Building a superpotential for the Deutsch potential in four dimensions, one function at a time

In the continuum in four dimensions, H = −½∇² + V(r) in atomic units, with V(r) = −(1 − e^(−5r))/r. Bound the lowest level E with ℓ = 0 and with ℓ = 2 by factorizing H. Errors are relative to the binding energy.

Bounds are rounded outwards (lower ones down, upper ones up). Errors come from the printed numbers, unless stated otherwise; those marked "under" are worst cases, rounded up.

For ℓ = 0 and any φ(r), let A = d/dr − 3/(2r) + φ. On reduced radial functions H = ½A†A + L, where L = V + ½(φ′ + 3φ/r − φ²), so E ≥ inf L (Barta), as A†A ≥ 0. If the solution of Au = 0 has a finite norm and energy, it gives the upper bound ⟨L⟩. Maximizing inf L is a convex problem. Of 27 candidate terms, each step adds the one that does best and can be rounded and proved in interval arithmetic, with near ties going to the shorter formula. A few of the others, picked by rank, are compared with it, using unrounded and uncertified optima. The tables give each step's bounds, L at a few radii, and the time to round and prove the lower bound. Errors are measured from the middle of the node count's interval.

1. Alone, a constant leaves an error of 1.8%. Using 1/(10 + r) instead would make it 8.3 times as large, and using e^(−0.1r) instead would make it 9.9 times as large. With φ = 0.666, L = −0.001/r − 0.221778 + e^(−5r)/r ≥ −0.2223, tightest at r ≈ 1.8. Here u = r^(3/2) exp(−0.666r).
2. Adding r/√(1 + r²) removes 21% of the error. That gain would be 64% as large with e^(−r), 20% with r/(25 + r²) and under 1% with 1/r. With φ = 0.62 + 0.045r/√(1 + r²), L = −0.07/r − 0.1922 + 0.09/√(1 + r²) − 0.0279r/√(1 + r²) − 0.0010125r²/(1 + r²) − 0.0225r²/(1 + r²)^(3/2) + e^(−5r)/r ≥ −0.2215, tightest at r ≈ 1.2 and 11. Here u = r^(3/2) exp(−0.62r − 0.045√(1 + r²)).
3. Adding r/√(4 + r²) removes 40% of the error. That gain would be 95% as large with r/(1 + r²), 68% with 1/(1 + r) and 24% with 1/r. With φ = 0.53 + 0.18r/√(1 + r²) − 0.05r/√(4 + r²), L = −0.205/r − 0.14045 + 0.36/√(1 + r²) − 0.0954r/√(1 + r²) − 0.1/√(4 + r²) + 0.0265r/√(4 + r²) − 0.0162r²/(1 + r²) + 0.009r²/√(4 + 5r² + r⁴) − 0.00125r²/(4 + r²) − 0.09r²/(1 + r²)^(3/2) + 0.025r²/(4 + r²)^(3/2) + e^(−5r)/r ≥ −0.2203, tightest at r ≈ 3.1.
4. Adding r e^(−r²) removes 44% of the error. That gain would be 83% as large with r e^(−r). With φ = 0.44 + 0.3r/√(1 + r²) − 0.082r/√(4 + r²) + 0.0275r e^(−r²), φ′ = 0.3/(1 + r²)^(3/2) − 0.328/(4 + r²)^(3/2) + 0.0275(1 − 2r²)e^(−r²) and L ≥ −0.2195, tightest at r ≈ 0.67, 1.6 and 3.4.

A validated node count gives −0.2184681 < E < −0.2184680.
step | lower | error | upper | error | L(0.5) | L(1.6) | L(2.8) | L(4.6) | L(8) | time
1 | −0.2223 | 1.8% | −0.21808 | 0.18% | −0.0596 | −0.2222 | −0.2221 | −0.2220 | −0.2219 | 10 ms
2 | −0.2215 | 1.4% | −0.21824 | 0.10% | −0.1042 | −0.2210 | −0.2208 | −0.2211 | −0.2212 | 30 ms
3 | −0.2203 | 0.84% | −0.218386 | 0.038% | −0.1668 | −0.2188 | −0.2203 | −0.2199 | −0.2191 | 80 ms
4 | −0.2195 | 0.47% | −0.218442 | 0.012% | −0.2065 | −0.2195 | −0.2193 | −0.2192 | −0.2182 | 0.1 s

Refitting without one term multiplies the final unrounded error by 120 (a constant), 3.0 (r/√(1 + r²)), 2.8 (r/√(4 + r²)) and 1.8 (r e^(−r²)). At step 3 the dual optimum (uncertified), the lowest-energy distribution that these terms can't rule out, puts probabilities 0.131 and 0.869 at r ≈ 0.877 and 3.03. Its ⟨r⟩ ≈ 2.75 and ⟨V⟩ ≈ −0.434 compare with the true 3.06 and −0.429.

For ℓ = 2, L = V + ½(φ′ + 7φ/r − φ²).

1. Alone, a constant leaves an error of 0.000024%. Using 1/(50 + r) instead would make it 220000 times as large, and using e^(−0.02r) instead would make it 280000 times as large. With φ = 2/7, L = e^(−5r)/r − 2/49 ≥ −0.0408163266, tightest at r = ∞. Here u = r^(7/2) exp(−2r/7).

A validated node count gives −0.0408163169 < E < −0.0408163167.
step | lower | error | upper | error | L(4) | L(9) | L(13) | L(19) | L(30) | time
1 | −0.0408163266 | 0.000024% | −0.04081631678 | under 3×10⁻⁷% | −0.0408163260 | −0.0408163265 | −0.0408163265 | −0.0408163265 | −0.0408163265 | 7 ms

These factorizations alone put the excitation energy between 0.1776 and 0.1787.